Ground-state energy of a 3:1 mixture of point ions with Z = 1 and 26 in 2 dimensions

Classical point ions of the species P and Q, with charges Z = 1 and 26, fill a plane in the proportions 3:1. The pair energy is Z_i Z_j/r. A rigid background of charge density −1 neutralizes them, so a formula unit takes the area 29. Bound E₀, the infimum of the energy per formula unit P₃Q over all periodic arrangements, with any cell.

Bounds are rounded outwards (lower ones down, upper ones up). Gaps and other differences come from the printed bounds.

Write 1/r = ∫ exp(−τr²) dτ/√(πτ). Each Gaussian is nonnegative and so is its transform, so it contributes at least the larger of 0 and ½[29π/τ − 679], from the mean density and ΣZ² = 679, before the background removes the first term. They cross at τ = (29/679)π. Integrating gives Onsager's smearing bound, E₀ ≥ −2 × 679 × √(29/679) ≥ −280.7.

Neutral crystals can coexist as thick slabs, and their energies add. The table gives Ewald energies per particle. It has the pure crystals and the best compounds tried (overall or for this composition), whose free parameters are tuned within a range.
formula | structure type | if unmixed | change | value, at most
P | triangular | – | – | −1.96051
Q | triangular | – | – | −259.91441
PQ | honeycomb | −130.93746 | −0.37 | −131.30718
P₂Q | centred honeycomb | −87.94514 | −0.58 | −88.52527
P₂Q | double rows (b/a = 2) | −87.94514 | −0.52 | −88.46454
P₃Q | centred kagome | −66.44899 | −0.26 | −66.71374
P₄Q | squares in squares | −53.55129 | −0.57 | −54.12530
P₆Q | triangles in triangles | −38.81107 | −0.59 | −39.39862
The lowest combination with the right composition is (3/4) P₂Q + (1/4) P₆Q, with E ≤ −268.129. Here P₂Q is p6mm with a = 5.686, Q at (0, 0), P at (1/3, 2/3). Here P₆Q is p6mm with a = 6.079, Q at (0, 0), P at (0.412, 0.824).

More generally, replace each pair energy by a smooth h_ij(r) that is no larger. If the matrix of Fourier transforms ĥ_ij(k) is positive semidefinite, the sum of h over all pairs and self-pairs is a sum of squares over k, so keeping k = 0 alone gives E₀ ≥ [Σ n_i n_j ∫(h_ij − v_ij)/29 − Σ n_i h_ii(0)]/2, where n = 3, 1 and v_ij is the true pair energy. A semidefinite program takes h_ij as a Gaussian-smoothed pair energy plus a polynomial in r² times a Gaussian, and interval arithmetic verifies it. Its dual is the relaxed optimum, a set of neighbour shells (uncertified, and counted only above 0.02 neighbours) that no crystal need have. The table has the nearest shell of each kind of pair. Gaps are relative to the size of the upper bound.
method | P around P | Q around P | Q around Q | lower bound | gap | seconds (per Gaussian width)
Gaussians | – | – | – | −280.7 | 4.7% | –
degree 3 | 3.45 at 1.37 | 2.78 at 3.55 | – | −268.810 | 0.25% | 0.2
degree 7 | 0.85 at 1.42 | 2.98 at 3.34 | 5.26 at 5.69 | −268.306 | 0.066% | 0.3
degree 15 | 0.94 at 1.54 | 2.8 at 3.29 | 4.71 at 5.67 | −268.254 | 0.047% | 0.7
degree 25 | 0.94 at 1.55 | 2.8 at 3.29 | 4.69 at 5.67 | −268.251 | 0.046% | 1.3
So −268.251 ≤ E₀ ≤ −268.129. For comparison, P₂Q has 3 P around P at 3.28, 3 Q around P at 3.28 and 6 Q around Q at 5.69; P₆Q has 2 P around P at 1.43, 2 Q around P at 3.18 and 6 Q around Q at 6.08.

Do the species mix? For one species with Z = 1 at density 1, the same method proves an energy ε of at least −1.9605158 per particle. By scaling, a fully separated state, whatever its crystals, has E ≥ Σ n Z^(3/2) ε ≥ −265.796, and the pure crystals above give E ≤ −265.795. The combination above is lower, so mixing saves between 2.333 and 2.456 per formula unit.